Temple and Lehmann bounds for a Coulomb-plus-square-root potential for strangeonium in the p wave

In the continuum in three dimensions, H = −2∇² + V(r), in GeV and GeV⁻¹, for two quarks of mass 0.5, with V(r) = −0.35/r + 0.7√r. Bound the lowest level E with ℓ = 1, using N-term polynomials in r times r² e^(−0.5r) or in r² times r² e^(−0.04r²) as reduced radial functions. Errors are relative to the kinetic energy.

Bounds are rounded outwards (lower ones down, upper ones up), and Temple's parameter ρ is rounded down. Errors and the gap come from the printed numbers.

Temple's bound, E ≥ ⟨H⟩ − σ²/(ρ − ⟨H⟩) with σ² = ⟨H²⟩ − ⟨H⟩², follows from (H − E)(H − ρ) ≥ 0. It needs a ρ above ⟨H⟩ and no higher than the rest of this sector's spectrum. Interval arithmetic shows V + 4/r² ≥ 2.8256 + 0.03056218/sinh²(0.11r) − 1.73828842 sech²(0.11r). That Pöschl–Teller potential, a constant plus 2[α²s(s − 1)/sinh²(αr) − α²b(b + 1) sech²(αr)] with α = 0.11, s = 1.73 and b = 7.99, adds 2[−α²(b − s − 2n)²] to that constant for n nodes. It therefore has its second level at 2.8256 + 2[−(0.11·4.26)²] ≈ 2.3864, so take ρ = 2.38. For reference, node counting gives 1.90876041 < E < 1.90876042, with a kinetic energy near 0.429. The tables give the N-term Ritz upper bound, that state's variance and Temple bound, and Lehmann's lower bound. Brackets give errors from the middle of the node count's interval.

For u = r² e^(−0.5r), Hu/u = 3.65/r − 0.5 + 0.7√r. ⟨1/r⟩ = 1/4 = 0.25 and ⟨√r⟩ = 315√π/256 ≈ 2.180949, so ⟨H⟩ ≈ 1.939164. The square is 13.3225/r² − 3.65/r + 5.11/√r + 0.25 − 0.7√r + 0.49r, so ⟨H²⟩ ≈ 1.110208 − 0.912500 + 2.476589 + 0.250000 − 1.526664 + 2.450000 ≈ 3.84763 and σ² ≈ 0.08727. Temple subtracts 0.08727/0.4408 ≈ 0.1980.
With u normalized and ru added, the matrices of 1, H and H² are S ≈ [[1, 5], [5, 30]], H ≈ [[1.93916, 9.54665], [9.54665, 59.8283]] and G ≈ [[3.84763, 18.1095], [18.1095, 120.683]]. From the unrounded entries, Ritz's equation is λ² − 4.50733λ + 4.97564 ≈ 0. Lehmann's bound, the best Temple bound in the span, is the root below ρ of det(G − ρH − λ(H − ρS)), here λ² − 7.44383λ + 10.5336 ≈ 0.
N | Ritz | its σ² | its Temple bound | Lehmann
1 | 1.940 (7.3%) | 0.0873 | 1.741 (39%) | 1.741 (39%)
2 | 1.933 (5.7%) | 0.0456 | 1.830 (18%) | 1.9000 (2.0%)
3 | 1.9107 (0.45%) | 0.00235 | 1.9056 (0.74%) | 1.9071 (0.39%)
4 | 1.90929 (0.12%) | 0.00373 | 1.9013 (1.7%) | 1.9072 (0.36%)
6 | 1.908791 (0.0071%) | 0.0000696 | 1.90864 (0.028%) | 1.908687 (0.017%)
8 | 1.9087635 (0.00072%) | 0.0000340 | 1.908691 (0.016%) | 1.908738 (0.0052%)
At N = 8 (90 ms), the Ritz state's innermost 1% of probability carries 79% of σ², and its outermost 1% carries 7%. The node count's ρ = 2.407 would take Lehmann's bound to 1.9087509 (0.0022%).

For u = r² e^(−0.04r²), Hu/u = −0.35/r + 0.8 + 0.7√r − 0.0128r². ⟨1/r⟩ = 4√2/(15√π) ≈ 0.212769216, ⟨√r⟩ ≈ 2.27496338 and ⟨r²⟩ = 125/4 = 31.25, so ⟨H⟩ ≈ 1.9180051. The square is 0.1225/r² − 0.56/r − 0.49/√r + 0.64 + 1.12√r + 0.49896r − 0.02048r² − 0.01792r^(5/2) + 0.00016384r⁴, so ⟨H²⟩ ≈ 0.0065333 − 0.1191508 − 0.2221076 + 0.6400000 + 2.5479590 + 2.6540832 − 0.6400000 − 1.4013774 + 0.2240000 ≈ 3.689940 and σ² ≈ 0.011196. Temple subtracts 0.011196/0.46199 ≈ 0.02423.
Adding r²u gives S ≈ [[1, 31.25], [31.25, 1367.19]], H ≈ [[1.91801, 60.3796], [60.3796, 2855.56]] and G ≈ [[3.68994, 117.204], [117.204, 6066.22]]. From the unrounded entries, Ritz's equation is λ² − 4.362517λ + 4.688085 ≈ 0. Lehmann's is λ² − 4.726295λ + 5.364155 ≈ 0.
N | Ritz | its σ² | its Temple bound | Lehmann
1 | 1.9181 (2.2%) | 0.0112 | 1.893 (3.7%) | 1.893 (3.7%)
2 | 1.9171 (1.9%) | 0.0109 | 1.893 (3.7%) | 1.893 (3.7%)
3 | 1.91042 (0.39%) | 0.00407 | 1.9017 (1.6%) | 1.9041 (1.1%)
4 | 1.9098 (0.24%) | 0.00294 | 1.9035 (1.2%) | 1.9043 (1.0%)
6 | 1.90903 (0.063%) | 0.00125 | 1.9063 (0.57%) | 1.9066 (0.50%)
8 | 1.90887 (0.026%) | 0.000666 | 1.9074 (0.32%) | 1.9075 (0.29%)
At N = 8 (0.2 s), the Ritz state's innermost 1% of probability carries 61% of σ², and its outermost 1% carries 6%.

With ρ = 2.38, the tables give at best 1.908738 ≤ E ≤ 1.9087635, a gap of 0.0059%.